Young-diagram inequalities for an SU(4) strip with three sites, one square and one hexagon per cell

For each n ∈ ℤ, the sites aₙ, bₙ and cₙ have four states (colours), P swaps two sites, and

H = Σₙ [4 [P(aₙ, aₙ₊₁) + P(bₙ, bₙ₊₁) + P(aₙ, bₙ₊₁)] + 3 [P(bₙ, cₙ₊₁) + P(cₙ, aₙ₊₂)]].

Bound the ground-state energy per cell, e, in exact rationals.

Bounds are rounded outwards (lower ones down, upper ones up), but values after ≈ are rounded to the nearest. The gap and percentages come from the printed bounds.

Averaged over n, let x = ⟨P(aₙ, aₙ₊₁) + P(bₙ, bₙ₊₁)⟩/2, y = ⟨P(aₙ, bₙ₊₁)⟩ and z = ⟨P(bₙ, cₙ₊₁) + P(cₙ, aₙ₊₂)⟩/2, so that e = 8x + 4y + 6z. A block here is two groups of sites, with one coupling inside each and one between them. The sum P(A) of all swaps in a group equals Σ(column − row) over the boxes of its Young diagram, which has at most four rows and is written by row lengths. The swaps across are P(A; B) = P(A ∪ B) − P(A) − P(B), and α⊗β → γ gives the diagrams of A, B and A ∪ B. A block's lowest level, averaged over its images under the lattice's symmetries, is a linear inequality on the means, and a linear program combines these.

Single bonds give x ≥ −1, y ≥ −1 and z ≥ −1, so e ≥ −8 − 4 − 6 = −18. Such blocks of three or four gain nothing in x, y and z alone.

Blocks of five sites:
- P(a₁, b₁, b₃, c₃; b₂) is least for [211]⊗[1] → [2111], at −5 + 2 = −3, so 2x + y + z ≥ −3 (the last optimum had −4).
Then e = 4(2x + y + z) + 2z ≥ −12 − 2 = −14. An optimal point is x = −1, y = 0, z = −1. Such blocks of six gain nothing in x, y and z alone.

Bring in the uncoupled p = ⟨P(bₙ, cₙ) + P(cₙ, aₙ₊₁)⟩/2, q = ⟨P(aₙ, bₙ₊₂)⟩ and r = ⟨P(aₙ, cₙ₊₂) + P(cₙ, bₙ₊₃)⟩/2, which must cancel in the end:
- P(a₁, b₁, c₂, b₃, c₃; b₂) is least for [221]⊗[1] → [2211], at −5 + 2 = −3, tied with [311]⊗[1] → [3111], so 2x + y + z + p ≥ −3.
- 2P(a₂, b₂, c₃; a₁, b₃) − P(a₁, b₃) is least for [111]⊗[2] → [2111], at 2(−5 + 3 − 1) − 1 = −7, tied with [21]⊗[11] → [2111] and [21]⊗[2] → [221], so 4x + 4y + 2p − q + 2r ≥ −7.
- 2P(b₂, c₂; b₁) − P(b₂, c₂) is least for [11]⊗[1] → [111], at 2(−3 + 1) − (−1) = −3, tied with [2]⊗[1] → [21], so 2x + 2z − p ≥ −3.
- 2P(a₁, c₃; b₂) − P(a₁, c₃) is least for [11]⊗[1] → [111], at 2(−3 + 1) − (−1) = −3, tied with [2]⊗[1] → [21], so 2y + 2z − r ≥ −3.
- 2P(b₃, c₃; a₁) − P(b₃, c₃) is least for [11]⊗[1] → [111], at 2(−3 + 1) − (−1) = −3, tied with [2]⊗[1] → [21], so −p + 2q + 2r ≥ −3.
Then e = (5/4)(2x + y + z) + (13/12)(2x + y + z + p) + (1/6)(4x + 4y + 2p − q + 2r) + (4/3)(2x + 2z − p) + (1/2)(2y + 2z − r) + (1/12)(−p + 2q + 2r) ≥ −15/4 − 13/4 − 7/6 − 4 − 3/2 − 1/4 = −167/12 ≈ −13.9167. An optimal point is x = −13/24, y = −23/24, z = −23/24, p = 0, q = −2/3, r = −5/6.

All two-group blocks of up to six among nine consecutive sites (ordered a₁, b₁, c₁, a₂, …), with 16 unknowns, give e ≥ −13.5555 from 16 inequalities, a separate certificate that is not printed. The uncoupled p, q and r were picked with hindsight, by trying subsets of the means in this program's certificate.

From above, take products of antisymmetrized blocks. A swap is −1 inside one, and between blocks its mean is the chance of equal colours. Periods of 1, 2, 3 and 4 cells were searched.
- Single sites, repeated every two cells: give colour 1 to a₁, b₁, colour 2 to c₁, a₂ and colour 3 to b₂, c₂. Then x = 0, y = 0 and z = 0, so e ≤ 0.
- Pairs, repeated every two cells: antisymmetrize a₁b₂ in colours {1, 2} and a₂b₃ in colours {3, 4}; give colour 1 to c₂ and colour 3 to c₁. Then x = 0, y = −1 and z = 0, so e ≤ −4.
- Up to four sites, repeated every two cells: antisymmetrize a₁a₂b₂b₃ in a singlet; give colour 1 to c₁, c₂. Then x = (−2×1 + 2×1/4)/4 = −3/8, y = −1 and z = 1/4, so e ≤ −11/2 = −5.5.

Numerically, weighted clusters of 8 sites certify e ≥ −14.668 (0.6 s for the best cluster tried), and a matrix-product state of bond dimension 32 certifies e ≤ −7.404 (38 s). The gap between the rational bounds −13.5555 (from all two-group blocks) and −11/2 is 8.06, about 68% of the best upper bound's depth below the infinite-temperature energy of 4.5.

The matrix-product state has x = −0.374, y = −0.779, z = −0.216, p = 0.557, q = −0.091 and r = 0.092 (uncertified).

With coupling J on the z bonds, e = 8x + 4y + 2Jz. Leaving out the uncoupled pairs, the inequalities above give:

J | optimal x, y, z | e ≥
0 to 2 | −1, −1, 0 | −12
2 to 16 | −1, 0, −1 | −8 − 2J